A lower bound worked in full for HBS, (4e, 4o)

The model geometry is linear, with these bond lengths in Å: B–S 1.61; B–H 1.19. H is the Coulomb Hamiltonian of 4 electrons in the 4 natural orbitals of a ¹A₁ CASSCF/def2-SVP solution, with 9 inner orbitals (7 a₁, 1 b₁, 1 b₂) kept full.

Orbitals (C2v labels; main atomic weights):
1 (b₁), 2 (b₂): π(B–S); S 3p 73%, B 2p 26%
3 (b₁), 4 (b₂): π*(B–S); B 2p 69%, S 3p 26%

With E_pq = Σ_σ a†_pσ a_qσ, and leaving out the constant energy of the nuclei and inner orbitals, H = Σ h_pq E_pq + ½ Σ (pq|rs)(E_pq E_rs − δ_qr E_ps). The integrals below, rounded to whole millihartrees (mEh), define this finite model, whose lower bounds say nothing about the continuum. Those not related to them by permutation symmetry are zero.
h₁₁ = −1550, h₂₂ = −1550, h₃₃ = −1177, h₄₄ = −1177, h₁₃ = −114, h₂₄ = 114
(11|11) = 415, (22|22) = 415, (33|33) = 415, (44|44) = 415, (11|22) = 376, (11|33) = 379, (11|44) = 352, (22|33) = 352, (22|44) = 379, (33|44) = 380
(12|12) = 19, (13|13) = 95, (14|14) = 10, (23|23) = 10, (24|24) = 95, (34|34) = 17
(11|13) = 42, (11|24) = −34, (12|14) = −4, (12|23) = 4, (12|34) = −14, (13|22) = 34, (13|24) = −75, (13|33) = −16, (13|44) = −13, (14|23) = −10, (14|34) = −1, (22|24) = −42, (23|34) = 1, (24|33) = 13, (24|44) = 16

Enclose its lowest singlet energy E by a trial state and a certificate short enough to check.

Energy bounds are rounded outwards (lower ones down, upper ones up), and floors on eigenvalues and the certificate's constant are rounded down. Gaps come from the printed energies.

The determinant Φ with occupations |2200⟩ has E₀ = 2h₁₁ + 2h₂₂ + (11|11) + (22|22) + 4(11|22) − 2(12|12) = −3904. These orthogonal functions have its spin:
E₃₁E₄₂Φ, with squared norm 4 and coupling to Φ 4(13|24) − 2(14|23) = −280
E₃₁²Φ/2, with coupling to Φ (13|13) = 95, lies −2h₁₁ + 2h₃₃ − (11|11) + (33|33) − 4(11|22) + 4(22|33) + 2(12|12) − 2(23|23) = 668 above it
E₄₂²Φ/2, with coupling to Φ (24|24) = 95
E₃₁²E₄₂²Φ/4, with coupling to Φ 0
On Φ and these, H − E₀ has the lower triangle [0; −280, 3320; 95, −272, 668; 95, −272, 0, 668; 0, −280, 95, 95, 1512]. The coefficients 1, 0.06, −0.11, −0.11, 0.03 give E ≤ −3904 − 41.0028/1.0395 ≤ −3943.44. Full CI, which is numerically exact, gives E ≤ −3946.130, so the correlation energy E₀ − E is 42.130 mEh.

On 4 electrons, H is a sum over pairs of K = (h + h′)/3 + v, where h and h′ act on the pair's two electrons and v is their repulsion. A singlet has on average 3 singlet and 3 triplet pairs. Each costs at least K's lowest eigenvalue for its spin (the D condition). The normalized pair 11 has 2×(−1550)/3 + 415 = −618.3, and 12 has (−1550 − 1550)/3 + 376 ± 19. Here are K's blocks, as rounded lower triangles, each with a floor on its eigenvalues that was proved by exact elimination.
Singlet 11, 13, 22, 24, 33, 44: [−618.3; 5.7, −435.0; 19.0, 5.7, −618.3; −5.7, −24.0, −5.7, −435.0; 95.0, −76.4, 10.0, 1.4, −369.7; 10.0, −1.4, 95.0, 76.4, 17.0, −369.7] ≥ −666.0
Singlet 12, 14, 23, 34: [−638.3; 0, −547.0; 0, −89.0, −547.0; −85.0, −52.0, 52.0, −387.7] ≥ −666.9
Triplet 12, 14, 23, 34: [−676.3; 8.0, −567.0; 8.0, 61.0, −567.0; −65.0, −50.0, −50.0, −421.7] ≥ −692.2
Triplet 13, 24: [−625.0; −4.0, −625.0] ≥ −629.0
So E ≥ −3×666.9 − 3×692.2 = −4077.3, a gap of 311% of the correlation energy.

Holes give the Q condition. The full shell has the Fock elements F₁₁ = −1550 + 415 + 2×376 − 19 + 2×379 − 95 + 2×352 − 10 = 955, F₂₂ = −1550 + 415 + 2×376 − 19 + 2×352 − 10 + 2×379 − 95 = 955, F₃₃ = −1177 + 415 + 2×379 − 95 + 2×352 − 10 + 2×380 − 17 = 1338, F₄₄ = −1177 + 415 + 2×352 − 10 + 2×379 − 95 + 2×380 − 17 = 1338, F₁₃ = −49 and F₂₄ = 49, and the energy tr(h + F) = −868. Its 4 holes have −F for h and the same repulsion, and form 3 singlet and 3 triplet pairs.
Singlet 11, 13, 22, 24, 33, 44: [−221.7; 82.5, −290.3; 19.0, 5.7, −221.7; −5.7, −24.0, −82.5, −290.3; 95.0, 0.5, 10.0, 1.4, −477.0; 10.0, −1.4, 95.0, −0.5, 17.0, −477.0] ≥ −522.2
Singlet 12, 14, 23, 34: [−241.7; −54.3, −402.3; 54.3, −89.0, −402.3; −85.0, 2.3, −2.3, −495.0] ≥ −522.9
Triplet 12, 14, 23, 34: [−279.7; −46.3, −422.3; −46.3, 61.0, −422.3; −65.0, 4.3, 4.3, −529.0] ≥ −545.5
Triplet 13, 24: [−480.3; −4.0, −480.3] ≥ −484.4
So E ≥ −868 − 3×522.9 − 3×545.5 = −4073.2, a gap of 302%.

Subtracting squares first does better. Let γ_pq = ⟨E_pq⟩ and Γ_pq,rs = Σ_στ ⟨a†_pσ a†_qτ a_sτ a_rσ⟩ = Γ_qp,sr = Γ_rs,pq in a real state, so that ⟨H⟩ = Σ h_pq γ_pq + ½ Σ (pr|qs) Γ_pq,rs. ‖B‖² is ⟨B†B⟩ summed over any spin components, and P†_pq = a†_p↑a†_q↓ + a†_q↑a†_p↓ (one term if p = q).
s₁ = ‖E₁₃ − 0.72E₂₄ − 0.26E₄₂ + 0.25E₃₁‖² = 0.0625γ₁₁ + 0.0676γ₂₂ + γ₃₃ + 0.5184γ₄₄ + 1.0625Γ₁₃,₃₁ + 0.586Γ₂₄,₄₂ + 0.5Γ₁₁,₃₃ − 0.88Γ₁₂,₃₄ − 1.57Γ₁₄,₃₂ + 0.3744Γ₂₂,₄₄
s₂ = ‖P†₂₂ + 0.83P†₁₁ + 0.17P†₄₄ + 0.16P†₃₃‖² = 1.7434 − 0.6889γ₁₁ − γ₂₂ − 0.0256γ₃₃ − 0.0289γ₄₄ + 0.34445Γ₁₁,₁₁ + 0.5Γ₂₂,₂₂ + 0.0128Γ₃₃,₃₃ + 0.01445Γ₄₄,₄₄ + 0.83Γ₁₁,₂₂ + 0.1328Γ₁₁,₃₃ + 0.1411Γ₁₁,₄₄ + 0.16Γ₂₂,₃₃ + 0.17Γ₂₂,₄₄ + 0.0272Γ₃₃,₄₄
s₃ = ‖P†₁₁ + 0.32P†₁₃ + 0.13P†₃₃ − 0.1P†₂₄‖² = 1.2417 − 1.1024γ₁₁ − 0.01γ₂₂ − 0.1193γ₃₃ − 0.01γ₄₄ − 0.7232γ₁₃ + 0.5Γ₁₁,₁₁ + 0.1024Γ₁₃,₁₃ + 0.1024Γ₁₃,₃₁ + 0.01Γ₂₄,₂₄ + 0.01Γ₂₄,₄₂ + 0.00845Γ₃₃,₃₃ + 0.64Γ₁₁,₁₃ − 0.2Γ₁₁,₂₄ + 0.13Γ₁₁,₃₃ − 0.064Γ₁₃,₂₄ + 0.0832Γ₁₃,₃₃ − 0.064Γ₁₃,₄₂ − 0.026Γ₂₄,₃₃
s₄ = ‖P†₁₂ + 0.57P†₂₃ − 0.08P†₃₄‖² = 2.6626 − γ₁₁ − 1.3249γ₂₂ − 0.3313γ₃₃ − 0.0064γ₄₄ − 1.14γ₁₃ + 0.0912γ₂₄ + Γ₁₂,₁₂ + Γ₁₂,₂₁ + 0.3249Γ₂₃,₂₃ + 0.3249Γ₂₃,₃₂ + 0.0064Γ₃₄,₃₄ + 0.0064Γ₃₄,₄₃ + 1.14Γ₁₂,₂₃ + 1.14Γ₁₂,₃₂ − 0.16Γ₁₂,₃₄ − 0.16Γ₁₂,₄₃ − 0.0912Γ₂₃,₃₄ − 0.0912Γ₂₃,₄₃
s₅ = ‖P†₁₄ − 0.65P†₁₂‖² = 2.845 − 1.4225γ₁₁ − 0.4225γ₂₂ − γ₄₄ + 1.3γ₂₄ + 0.4225Γ₁₂,₁₂ + 0.4225Γ₁₂,₂₁ + Γ₁₄,₁₄ + Γ₁₄,₄₁ − 1.3Γ₁₂,₁₄ − 1.3Γ₁₂,₄₁
s₆ = ‖E₂₄ + 0.44E₃₃ + 0.16E₄₂ − 0.15E₃₁‖² = 0.0225γ₁₁ + 0.0256γ₂₂ + 0.1936γ₃₃ + γ₄₄ − 0.132γ₁₃ + 0.0225Γ₁₃,₃₁ + 1.0256Γ₂₄,₄₂ + 0.1936Γ₃₃,₃₃ − 0.3Γ₁₂,₃₄ − 0.132Γ₁₃,₃₃ − 0.048Γ₁₄,₃₂ + 0.32Γ₂₂,₄₄ + 1.0208Γ₂₃,₄₃
s₇ = ‖P†₂₂ − 0.32P†₂₄ + 0.09P†₄₄‖² = 1.2129 − 1.1024γ₂₂ − 0.1105γ₄₄ + 0.6976γ₂₄ + 0.5Γ₂₂,₂₂ + 0.1024Γ₂₄,₂₄ + 0.1024Γ₂₄,₄₂ + 0.00405Γ₄₄,₄₄ − 0.64Γ₂₂,₂₄ + 0.09Γ₂₂,₄₄ − 0.0576Γ₂₄,₄₄
s₈ = ‖E₂₃ − 0.82E₁₄ − 0.38E₂₁‖² = 0.1444γ₁₁ + γ₃₃ + 0.6724γ₄₄ − 0.76γ₁₃ + 0.1444Γ₁₂,₂₁ + 0.6724Γ₁₄,₄₁ + Γ₂₃,₃₂ + 0.6232Γ₁₁,₂₄ − 0.76Γ₁₂,₂₃ − 1.64Γ₁₃,₄₂
s₉ = ‖E₁₄ + 0.68E₂₃ + 0.54E₁₂ − 0.38E₂₁‖² = 0.1444γ₁₁ + 0.2916γ₂₂ + 0.4624γ₃₃ + γ₄₄ − 0.5168γ₁₃ + 1.08γ₂₄ + 0.436Γ₁₂,₂₁ + Γ₁₄,₄₁ + 0.4624Γ₂₃,₃₂ − 0.4104Γ₁₁,₂₂ − 0.76Γ₁₁,₂₄ − 0.5168Γ₁₂,₂₃ + 1.08Γ₁₂,₄₁ + 0.7344Γ₁₃,₂₂ + 1.36Γ₁₃,₄₂
s₁₀ = ‖E₁₃ − 0.16E₄₂ + 0.15E₃₁ + 0.06E₂₂‖² = 0.0225γ₁₁ + 0.0292γ₂₂ + γ₃₃ + 1.0225Γ₁₃,₃₁ + 0.0036Γ₂₂,₂₂ + 0.0256Γ₂₄,₄₂ + 0.3Γ₁₁,₃₃ + 0.138Γ₁₂,₃₂ − 0.32Γ₁₂,₃₄ − 0.048Γ₁₄,₃₂ − 0.0192Γ₂₂,₂₄

In ⟨H⟩ − 103s₁ − 28s₂ − 103s₃ − 32.4s₄ − 19.6s₅ − 81s₆ − 71.3s₇ − 30.6s₈ − 13s₉ − 42s₁₀, these coefficients change:
constant: −1.7434×28 − 1.2417×103 − 2.6626×32.4 − 2.845×19.6 − 1.2129×71.3 ≥ −405.23
γ₁₁: −1550 − 0.0625×103 + 0.6889×28 + 1.1024×103 + 32.4 + 1.4225×19.6 − 0.0225×81 − 0.1444×30.6 − 0.1444×13 − 0.0225×42 ≈ −1372.38
γ₂₂: −1550 − 0.0676×103 + 28 + 0.01×103 + 1.3249×32.4 + 0.4225×19.6 − 0.0256×81 + 1.1024×71.3 − 0.2916×13 − 0.0292×42 ≈ −1405.21
γ₃₃: −1177 − 103 + 0.0256×28 + 0.1193×103 + 0.3313×32.4 − 0.1936×81 − 30.6 − 0.4624×13 − 42 ≈ −1350.55
γ₄₄: −1177 − 0.5184×103 + 0.0289×28 + 0.01×103 + 0.0064×32.4 + 19.6 − 81 + 0.1105×71.3 − 0.6724×30.6 − 13 ≈ −1315.45
γ₁₃: −228 + 0.7232×103 + 1.14×32.4 + 0.132×81 + 0.76×30.6 + 0.5168×13 ≈ −75.91
γ₂₄: 228 − 0.0912×32.4 − 1.3×19.6 − 0.6976×71.3 − 1.08×13 ≈ 135.79
Γ₁₁,₁₁: 207.5 − 0.34445×28 − 0.5×103 ≈ 146.36
Γ₁₂,₁₂: 376 − 32.4 − 0.4225×19.6 ≈ 335.32
Γ₁₂,₂₁: 19 − 32.4 − 0.4225×19.6 − 0.1444×30.6 − 0.436×13 ≈ −31.77
Γ₁₃,₁₃: 379 − 0.1024×103 ≈ 368.45
Γ₁₃,₃₁: 95 − 1.0625×103 − 0.1024×103 − 0.0225×81 − 1.0225×42 ≈ −69.75
Γ₁₄,₁₄: 352 − 19.6 = 332.4
Γ₁₄,₄₁: 10 − 19.6 − 0.6724×30.6 − 13 ≈ −43.18
Γ₂₂,₂₂: 207.5 − 0.5×28 − 0.5×71.3 − 0.0036×42 ≈ 157.7
Γ₂₃,₂₃: 352 − 0.3249×32.4 ≈ 341.47
Γ₂₃,₃₂: 10 − 0.3249×32.4 − 30.6 − 0.4624×13 ≈ −37.14
Γ₂₄,₂₄: 379 − 0.01×103 − 0.1024×71.3 ≈ 370.67
Γ₂₄,₄₂: 95 − 0.586×103 − 0.01×103 − 1.0256×81 − 0.1024×71.3 − 0.0256×42 ≈ −57.84
Γ₃₃,₃₃: 207.5 − 0.0128×28 − 0.00845×103 − 0.1936×81 ≈ 190.59
Γ₃₄,₃₄: 380 − 0.0064×32.4 ≈ 379.79
Γ₃₄,₄₃: 17 − 0.0064×32.4 ≈ 16.79
Γ₄₄,₄₄: 207.5 − 0.01445×28 − 0.00405×71.3 ≈ 206.81
Γ₁₁,₁₃: 84 − 0.64×103 = 18.08
Γ₁₁,₂₂: 19 − 0.83×28 + 0.4104×13 ≈ 1.1
Γ₁₁,₂₄: −8 + 0.2×103 − 0.6232×30.6 + 0.76×13 ≈ 3.41
Γ₁₁,₃₃: 95 − 0.5×103 − 0.1328×28 − 0.13×103 − 0.3×42 ≈ 13.79
Γ₁₁,₄₄: 10 − 0.1411×28 ≈ 6.05
Γ₁₂,₁₄: −68 + 1.3×19.6 = −42.52
Γ₁₂,₂₃: 8 − 1.14×32.4 + 0.76×30.6 + 0.5168×13 ≈ 1.04
Γ₁₂,₃₂: 68 − 1.14×32.4 − 0.138×42 ≈ 25.27
Γ₁₂,₃₄: −150 + 0.88×103 + 0.16×32.4 + 0.3×81 + 0.32×42 ≈ −16.44
Γ₁₂,₄₁: −8 + 1.3×19.6 − 1.08×13 = 3.44
Γ₁₂,₄₃: −20 + 0.16×32.4 ≈ −14.82
Γ₁₃,₂₂: 8 − 0.7344×13 ≈ −1.55
Γ₁₃,₂₄: −28 + 0.064×103 ≈ −21.41
Γ₁₃,₃₃: −32 − 0.0832×103 + 0.132×81 ≈ −29.88
Γ₁₃,₄₂: −20 + 0.064×103 + 1.64×30.6 − 1.36×13 ≈ 19.1
Γ₁₄,₃₂: −150 + 1.57×103 + 0.048×81 + 0.048×42 ≈ 17.61
Γ₂₂,₂₄: −84 + 0.64×71.3 + 0.0192×42 ≈ −37.56
Γ₂₂,₃₃: 10 − 0.16×28 = 5.52
Γ₂₂,₄₄: 95 − 0.3744×103 − 0.17×28 − 0.32×81 − 0.09×71.3 ≈ 19.34
Γ₂₃,₃₄: 2 + 0.0912×32.4 ≈ 4.95
Γ₂₃,₄₃: 26 + 0.0912×32.4 − 1.0208×81 ≈ −53.73
Γ₂₄,₃₃: 2 + 0.026×103 ≈ 4.68
Γ₂₄,₄₄: 32 + 0.0576×71.3 ≈ 36.11
Γ₃₃,₄₄: 17 − 0.0272×28 ≈ 16.24
Sharing each, unrounded, among its equal moments gives new integrals, and a new K.
Singlet 11, 13, 22, 24, 33, 44: [−622.21; −5.11, −608.95; 1.10, −1.09, −621.41; 2.41, −1.16, 5.45, −594.06; 13.79, −39.02, 5.52, 3.31, −519.19; 6.05, −1.41, 19.34, 57.54, 16.24, −463.35] ≥ −624.18
Singlet 12, 14, 23, 34: [−622.31; 3.09, −606.72; 0.50, −5.19, −614.25; −15.63, −26.65, −1.76, −492.08] ≥ −624.18
Triplet 12, 14, 23, 34: [−558.78; −0.35, −520.37; 0.54, −22.81, −539.98; −0.81, −24.65, 6.71, −525.67] ≥ −558.86
Triplet 13, 24: [−469.44; −20.25, −478.38] ≥ −494.65
So E ≥ −405.23 − 3×624.18 − 3×558.86 = −3954.35, a gap of 20%, and with the short trial state −3954.35 ≤ E ≤ −3943.44.

What each square buys, with the weights optimized afresh each time:
square | E ≥ with those up to it | E ≥ with all but it
s₁ | −4009.9 | −4024.1
s₂ | −3987.2 | −3986.8
s₃ | −3986.2 | −3980.9
s₄ | −3968.5 | −3985.5
s₅ | −3965.5 | −3966.9
s₆ | −3964.6 | −3964.4
s₇ | −3963.4 | −3964.6
s₈ | −3961.1 | −3963.2
s₉ | −3956.8 | −3961.1
s₁₀ | −3953.9 | −3956.8

A semidefinite program over all squares of aa, a†a† and a†a (DQG) certifies −3947.279 (a gap of 2.7%, in 0.02 s). Adding T1 and T2′, the sums of two squares of cubic operators whose three-electron terms cancel, gives −3946.420 (a gap of 0.69%, in 0.06 s).